The vorticity at which a superconducting disc nucleates in a uniform field

The linearized Ginzburg–Landau operator H = (−i∇ − A)² − 16r² acts on the continuum disc r < 1, with ∂ψ/∂r = 0 at r = 1. The field is B = 6, plus a line of 0.5 flux quanta at the centre, where ψ vanishes, so A_φ = 0.5/r + 3r. Which angular factor e^(imφ) has the lowest level E, and what is E?

Bounds, including those on the potential, are rounded outwards (lower ones down, upper ones up). Gaps come from the printed numbers.

The enclosed flux is Φ = 0.5 + 3r² quanta, and sector m has the potential (m − Φ)²/r² − 16r². Since 0.5 ≤ Φ ≤ 3.5, any m < 0 or m > 4 has a higher potential everywhere than the nearer of those two, and can't be lowest. Put x = r² and write the radial function as r^|m − 0.5| f(x). For f > 0 obeying the boundary conditions, a sector's lowest level lies within the range of Hf/f (Barta). When its numerator and denominator are expanded in x^j(1 − x)^(n − j), with n the larger degree, Hf/f is a weighted mean of the ratios of their coefficients. Numerical solutions suggest separating the sectors at −7.

The potential alone exceeds −3.8 for m = 0.

m = 2: Hf = −4x f″ − 10f′ − (9 + 7x)f, with f′(1) = −(3/4)f(1).
  f = 12 − x − 4x² + x³, f′ = −1 − 8x + 3x²,
  Hf/f = (−98 + 37x − 11x² + 19x³ − 7x⁴)/(12 − x − 4x² + x³).
The ratios are −98/12 ≈ −8.17, −355/47 ≈ −7.55, −488/65 ≈ −7.51, −284/38 ≈ −7.47, −60/8 ≈ −7.50, all below −7.

m = 1: Hf = −4x f″ − 6f′ − (3 + 7x)f, with f′(1) = −(1/4)f(1).
  f = 4 + x − x², f′ = 1 − 2x,
  Hf/f = (−18 − 11x − 4x² + 7x³)/(4 + x − x²).
The ratios are −18/4 ≈ −4.50, −65/13 ≈ −5.00, −80/13 ≈ −6.15, −26/4 ≈ −6.50, all above −7.

m = 3: Hf = −4x f″ − 14f′ − (15 + 7x)f, with f′(1) = −(5/4)f(1).
  f = 29 − 18x + x³, f′ = −18 + 3x²,
  Hf/f = (−183 + 67x + 60x² − 15x³ − 7x⁴)/(29 − 18x + x³).
The ratios are −183/29 ≈ −6.31, −665/98 ≈ −6.79, −837/120 ≈ −6.98, −426/63 ≈ −6.76, −78/12 ≈ −6.50, all above −7.

m = 4: Hf = −4x f″ − 18f′ − (21 + 7x)f, with f′(1) = −(7/4)f(1).
  f = 13 − 11x + 2x², f′ = −11 + 4x,
  Hf/f = (−75 + 52x + 35x² − 14x³)/(13 − 11x + 2x²).
The ratios are −75/13 ≈ −5.77, −173/28 ≈ −6.18, −86/19 ≈ −4.53, −2/4 ≈ −0.50, all above −7.

So the ground state has m = 2. Polynomials fitted to flatten Hf/f about the numerical energies, checked exactly, for it and for m = 3, which lies about 0.836 higher:
degree | E ≥ | E ≤ | m = 3 level ≥ | ≤ | E's gap/splitting | seconds
3 | −7.583 | −7.504 | −6.759 | −6.665 | 0.094 | 0.008
4 | −7.5485 | −7.5398 | −6.7123 | −6.7050 | 0.010 | 0.01
6 | −7.544116 | −7.544085 | −6.708604 | −6.708587 | 3.7e-5 | 0.01
8 | −7.544100788 | −7.544100730 | −6.708595160 | −6.708595140 | 6.9e-8 | 0.03

The candidate sectors' lowest levels are about 0.242 (m = 0), −5.758 (m = 1), −7.5441 (m = 2), −6.7086 (m = 3) and −3.446 (m = 4).

The lowest sector as B is scaled, with the flux line fixed:
factor | m | lower | upper
0.3 | 1 | −8.8025 | −8.8024
0.55 | 1 | −8.3237 | −8.3236
0.85 | 2 | −7.8687 | −7.8686
1 | 2 | −7.5442 | −7.5441
1.1 | 2 | −7.1884 | −7.1883